Onsager's bound for 45 line charges in a round harmonic trap

45 classical line charges (or point vortices) move in a plane: 8 of kind A (charge q = 1, stiffness s = 1), 25 of kind B (charge q = 2, stiffness s = 2) and 12 of kind C (charge q = 1, stiffness s = 8). A pair at distance r has the energy −qq′ ln r, and the trap gives each particle qsρ²/2, where ρ is its distance from the centre. Enclose the lowest energy E₀.

Bounds are rounded outwards (lower ones down, upper ones up). Percentage gaps come from the printed bounds.

Onsager's idea is to smear each charge over a disc of radius a. By Newton's theorem that can only lower the repulsions, and it adds the self-energy q²(1/8 − ½ ln a). The result is a charged fluid, whose energy is convex in its density, so it can't lie below the fluid's equilibrium.

The fluid. A layer that encloses the charge y balances at ρ² = y/s, and adds (y/2)(1 − ln(y/s)) per unit charge, whose integral is y²(3/8 − ¼ ln(y/s)). Stiffer kinds lie inside, with empty gaps between them.
kind | y | ρ | energy
C | 0 to 12 | 0 to 1.225 | 39.40
B | 12 to 62 | 2.449 to 5.568 | −1848.06
A | 62 to 70 | 7.874 to 8.367 | −842.23
The total is −2650.89.

Smearing also raises a particle's trap energy by (1/4)qsa². The two costs are least at a² = q/s, when the disc has the fluid's density, and then total q²(3/8 − ½ ln a). The table uses the unrounded a.
kind | a | cost each | cost in all
A | 1 | 0.375 | 3.00
B | 1 | 1.5 | 37.50
C | 0.3536 | 0.89486 | 10.74
Subtracting 51.24 gives E₀ ≥ −2702.13.

The best of 300 numerical descents gives −2702.13 ≤ E₀ ≤ −2697.88. Its particles lie at these ρ:
kind | fluid | crystal | 2a | median distance to the nearest particle of any kind
A | 7.87–8.37 | 8 at 8.09–8.10 | 2.00 | 3.39
B | 2.45–5.57 | 10 at 3.22–3.27, 15 at 4.75–4.86 | 2.00 | 1.73
C | 0.00–1.22 | 3 at 0.36, 9 at 0.90–0.95 | 0.71 | 0.62

Overlapping discs account for 2.9% of the gap (uncertified, from unrounded values): 27 BB pairs within 2.00, the closest at 1.60 (2.7%) and 18 CC pairs within 0.71, the closest at 0.62 (0.2%). The rest is the smeared crystal's energy above the fluid's. Relative to Σq² = 120, the gap is 3.5%. Other shapes, each at its best size, do no better:
smearing | lower bound | gap
hollow rings | −2708.0 | 8.4%
Gaussian clouds | −2704.45 | 5.5%
discs of one radius, 0.767 | −2711.9 | 12%